Two-electron density-matrix bounds for GaH⁻, (5e, 5o)

The bond length is set to 1.73 Å. H is the Coulomb Hamiltonian of 5 electrons in the 5 natural orbitals of a ²B₂ CASSCF/def2-SVP solution, with 14 inner orbitals (7 a₁, 1 a₂, 3 b₁, 3 b₂) kept full. This finite model is defined by its integrals in double precision, and its lower bounds say nothing about the continuum.

Orbitals (C2v labels; main atomic weights):
1 (a₁): σ; H 1s 54%, Ga 4s 26%
2 (a₁): σ on Ga; Ga 4s 62%, Ga 4p 30%
3 (b₂), 4 (b₁): Ga 4pπ
5 (a₁): σ*; Ga 4p 48%, H 1s 39%

The determinant Φ with occupations |22100⟩ and unpaired spins up lies at −1923.5237 hartree. E is H's lowest doublet eigenvalue, in millihartree (mEh) from there, and −E will be called the correlation energy. How closely does each positivity condition bound E, and what does it forbid?

Energy bounds are rounded outwards (lower ones down, upper ones up). The gaps and percentages that follow come from the printed numbers, and are rounded up where marked ≤ and down where marked ≥.

⟨H⟩ is linear in the one- and two-electron density matrices (the moments), so its minimum under conditions that every state obeys is a lower bound, here certified in interval arithmetic. The minimizing moments are called the optimum. With annihilators a, occupations n = a†a and their total N, ⟨B†B⟩ ≥ 0 for any linear combination B of monomials aa (D), a†a† (Q) or a†a (G). For aaa (T1) or a†aa (T2), the three-electron terms cancel in ⟨B†B + BB†⟩ ≥ 0. With S_z = S = 1/2, the sum rules are ⟨X(N↑ − 3)⟩ = ⟨X(N↓ − 2)⟩ = ⟨XS₊⟩ = 0 for X = 1 or a†a. They fix 3 ↑↑, 6 ↑↓ and 1 ↓↓ electron pairs, and 1, 6 and 3 hole pairs. The 165 distinct moments fill blocks of these sizes.
operators | A₁ | A₂ | B₁ | B₂
D, Q, ΔS_z = 0 | 11 | 2 | 6 | 6
D, Q, ΔS_z = ±1 | 3 | 1 | 3 | 3
G, ΔS_z = 0 | 22 | 4 | 12 | 12
G, ΔS_z = ±1 | 11 | 2 | 6 | 6
T1, ΔS_z = ±1/2 | 15 | 9 | 13 | 13
T1, ΔS_z = ±3/2 | 1 | 3 | 3 | 3
T2, ΔS_z = ±1/2 | 60 | 27 | 44 | 44
T2, ΔS_z = ±3/2 | 15 | 9 | 13 | 13

H couples Φ by V = 73 mEh to a function with occupations |20120⟩ that lies Δ = 406 above it, so those two alone reach about Δ/2 − √(V² + Δ²/4) = −13. Full CI (18 ²B₂ functions) gives a state Ψ with the leading weights |22100⟩ 0.956, |20120⟩ 0.027, |02102⟩ 0.0084, |11102⟩ 0.0038, |11120⟩ 0.0021, |20102⟩ 0.0016 and occupations 1.975, 1.937, 1.000, 0.058, 0.029. Ψ proves E ≤ −29.7701 and is numerically exact, so a lower bound's gap to that is its own slack. Among cheaper upper bounds, CISD (13 functions) gives −29.16 and CISDT (17 functions) gives −29.22, with excitations counted by orbital occupations.

In the ladder, Pauli caps each spin orbital at one electron. An eigenvalue is the least value of a condition's mean square over B with coefficients of norm 1, and the last column has those below −10⁻⁵ of the next two conditions, at each optimum.
conditions | E ≥ | gap | gap over −E | seconds | eigenvalues
D | −928 | 898.2299 | 3017% | 0.05 | Q −1.5, G −3.8
D+Pauli | −548 | 518.2299 | 1741% | 0.06 | Q −0.99, G −2.2
DQ | −40.89 | 11.1199 | 37% | 0.09 | G −0.035, T1 −0.028
DG | −32.07 | 2.2999 | 7.7% | 0.1 | Q −0.018, T1 −0.019
DQG | −30.639 | 0.8689 | 2.9% | 0.2 | T1 −0.0025, T2 −0.0045
DQG+T1 | −29.8321 | 0.0620 | 0.21% | 0.2 | T2 −0.00031
DQG+T2 | −29.7704 | 0.0003 | 0.0010% | 0.6 | –
DQG+T1+T2 | −29.7703 | 0.0002 | ≤ 0.00068% | 0.7 | –

D alone lets orbital 2 [σ on Ga] hold 2.49 electrons, and Pauli closes 42% of the D gap.

The D+Pauli optimum violates Q, for example on orbital 1 [σ]. For B = a†₁↑a†₁↓, B†B = (1−n₁↑)(1−n₁↓) = 1 − n₁↑ − n₁↓ + n₁↑n₁↓ has the mean 0.009 in Ψ, but −0.617 in that optimum. In all, Q closes 98% of the D+Pauli gap. Imposing this inequality alone gives E ≥ −476, or 14% of the gain from Q.

The DQ optimum violates G, for example on orbital 3 [Ga 4pπ]. For B = a†₃↑a₃↓, B†B = (1−n₃↑)n₃↓ = n₃↓ − n₃↑n₃↓ has the mean 0.001 in Ψ, but −0.020 in that optimum. In all, G closes 92% of the DQ gap. Imposing this inequality alone gives E ≥ −40.04, or 8.3% of the gain from G.

The DG optimum violates Q, for example on orbitals 1 [σ], 2 [σ on Ga] and 4 [Ga 4pπ]. Take B₁ = a†₄↑a†₄↓, B₂ = a†₂↑a†₂↓ and B₃ = a†₁↑a†₁↓.
rounded mean of | Ψ | DG
B₁†B₁ = (1−n₄↑)(1−n₄↓) = 1 − n₄↑ − n₄↓ + n₄↑n₄↓ | 0.9709 | 0.9658
B₂†B₂ = (1−n₂↑)(1−n₂↓) = 1 − n₂↑ − n₂↓ + n₂↑n₂↓ | 0.0285 | 0.0303
B₃†B₃ = (1−n₁↑)(1−n₁↓) = 1 − n₁↑ − n₁↓ + n₁↑n₁↓ | 0.0088 | 0.0096
B₁†B₂ = a₄↓a₄↑a†₂↑a†₂↓ = a†₂↑a†₂↓a₄↓a₄↑ | −0.1613 | −0.1672
B₁†B₃ = a₄↓a₄↑a†₁↑a†₁↓ = a†₁↑a†₁↓a₄↓a₄↑ | −0.0104 | −0.0482
B₂†B₃ = a₂↓a₂↑a†₁↑a†₁↓ = a†₁↑a†₁↓a₂↓a₂↑ | 0.0052 | −0.0014
For B = B₁ + 4B₂ + 3B₃, the last column gives ⟨B†B⟩ = 0.9658 + 16×0.0303 + 9×0.0096 − 8×0.1672 − 6×0.0482 − 24×0.0014 = −0.1234, against 0.2781 in Ψ. In all, Q closes 62% of the DG gap. Imposing this 3×3 block alone gives E ≥ −31.97, or 7.0% of the gain from Q. All of Q on these 3 orbitals gives E ≥ −31.675, or 28% of that gain.

The DQG optimum violates T1, for example on orbitals 1 [σ], 2 [σ on Ga], 4 [Ga 4pπ] and 5 [σ*]. Take B₁ = a₅↑a₄↓a₁↓ and B₂ = a₄↑a₂↓a₁↓ (braces are anticommutators).
rounded mean of | Ψ | DQG
{B₁†, B₁} = n₁↓n₄↓n₅↑ + (1−n₁↓)(1−n₄↓)(1−n₅↑) = 1 − n₁↓ − n₄↓ − n₅↑ + n₁↓n₄↓ + n₁↓n₅↑ + n₄↓n₅↑ | 0.0002 | 0.0004
{B₂†, B₂} = n₁↓n₂↓n₄↑ + (1−n₁↓)(1−n₂↓)(1−n₄↑) | 0.0000 | 0.0002
{B₁†, B₂} = [n₁↓ + (1−n₁↓)]a†₄↓a†₅↑a₄↑a₂↓ = a†₄↓a†₅↑a₄↑a₂↓ | 0.0000 | −0.0012
In the last column the cross term's size exceeds the Cauchy–Schwarz limit √(0.0004×0.0002) = 0.0003. For B = B₁ + B₂, ⟨B†B + BB†⟩ = 0.0004 + 0.0002 − 2×0.0012 = −0.0018, against 0.0002 in Ψ. In all, T1 closes 93% of the DQG gap. Imposing this 2×2 block alone gives E ≥ −30.635, or 0.5% of the gain from T1. All of T1 on these 4 orbitals gives E ≥ −30.017, or 77% of that gain.

The DQG optimum violates T2, for example on orbitals 1 [σ], 2 [σ on Ga] and 5 [σ*]. Take B₁ = a†₅↑a₂↓a₁↓ and B₂ = a†₂↑a₅↓a₁↓.
rounded mean of | Ψ | DQG
{B₁†, B₁} = n₁↓n₂↓(1−n₅↑) + (1−n₁↓)(1−n₂↓)n₅↑ = n₅↑ + n₁↓n₂↓ − n₁↓n₅↑ − n₂↓n₅↑ | 0.9563 | 0.9612
{B₂†, B₂} = n₁↓(1−n₂↑)n₅↓ + (1−n₁↓)n₂↑(1−n₅↓) | 0.0025 | 0.0014
{B₁†, B₂} = −[n₁↓ + (1−n₁↓)]a†₂↑a†₂↓a₅↓a₅↑ = −a†₂↑a†₂↓a₅↓a₅↑ | 0.0389 | 0.0465
In the last column the cross term's size exceeds the Cauchy–Schwarz limit √(0.9612×0.0014) = 0.0367. For B = B₁ − 15B₂, ⟨B†B + BB†⟩ = 0.9612 + 225×0.0014 − 30×0.0465 = −0.1188, against 0.3518 in Ψ. In all, T2 closes 99.97% of the DQG gap. Imposing this 2×2 block alone gives E ≥ −30.616, or 2.6% of the gain from T2. All of T2 on these 3 orbitals gives E ≥ −30.235, or 47% of that gain.

The DQG+T1 optimum violates T2, for example on orbitals 1 [σ], 3 [Ga 4pπ] and 5 [σ*]. Take B₁ = a†₁↑a₅↓a₃↓ and B₂ = a†₅↑a₅↓a₃↓.
rounded mean of | Ψ | DQG+T1
{B₁†, B₁} = (1−n₁↑)n₃↓n₅↓ + n₁↑(1−n₃↓)(1−n₅↓) = n₁↑ − n₁↑n₃↓ − n₁↑n₅↓ + n₃↓n₅↓ | 0.98361 | 0.98336
{B₂†, B₂} = n₃↓(1−n₅↑)n₅↓ + (1−n₃↓)n₅↑(1−n₅↓) | 0.00024 | 0.00014
{B₁†, B₂} = −[n₃↓n₅↓ − (1−n₃↓)(1−n₅↓)]a†₅↑a₁↑ = (1 − n₃↓ − n₅↓)a†₅↑a₁↑ | 0.01427 | 0.01453
In the last column the cross term's size exceeds the Cauchy–Schwarz limit √(0.98336×0.00014) = 0.01173. For B = B₁ − 49B₂, ⟨B†B + BB†⟩ = 0.98336 + 2401×0.00014 − 98×0.01453 = −0.10444, against 0.16139 in Ψ. In all, T2 closes 99.7% of the DQG+T1 gap. Imposing this 2×2 block alone gives E ≥ −29.8271, or 8.1% of the gain from T2. All of T2 on these 3 orbitals gives E ≥ −29.8198, or 20% of that gain.

The optima's moments, here and above, are uncertified. In this selection, n with no arrow counts both spins, and S is an orbital's spin.
rounded mean of | Ψ | DQG+T1+T2 | DQG+T1 | DQG | DQ
n₁ | 1.975 | 1.975 | 1.975 | 1.974 | 1.957
n₂ | 1.937 | 1.937 | 1.936 | 1.934 | 1.921
n₃ | 1.000 | 1.000 | 1.000 | 1.000 | 1.009
n₄ | 0.058 | 0.058 | 0.059 | 0.062 | 0.073
n₅ | 0.029 | 0.029 | 0.029 | 0.030 | 0.040
a†₄↑a†₄↓a₂↓a₂↑ | −0.161 | −0.161 | −0.162 | −0.162 | −0.187
a†₅↑a†₅↓a₁↓a₁↑ | −0.092 | −0.092 | −0.093 | −0.095 | −0.130
a†₅↑a†₅↓a₂↓a₂↑ | −0.039 | −0.039 | −0.039 | −0.047 | −0.069
S₁·S₂ | −0.004 | −0.004 | −0.004 | −0.003 | −0.001

So −29.7703 ≤ E ≤ −29.7701. CISD provably holds at least 29.16/30.639 ≥ 95.1% of the correlation energy by DQG, and 29.16/29.7703 ≥ 97.9% by DQG+T1+T2.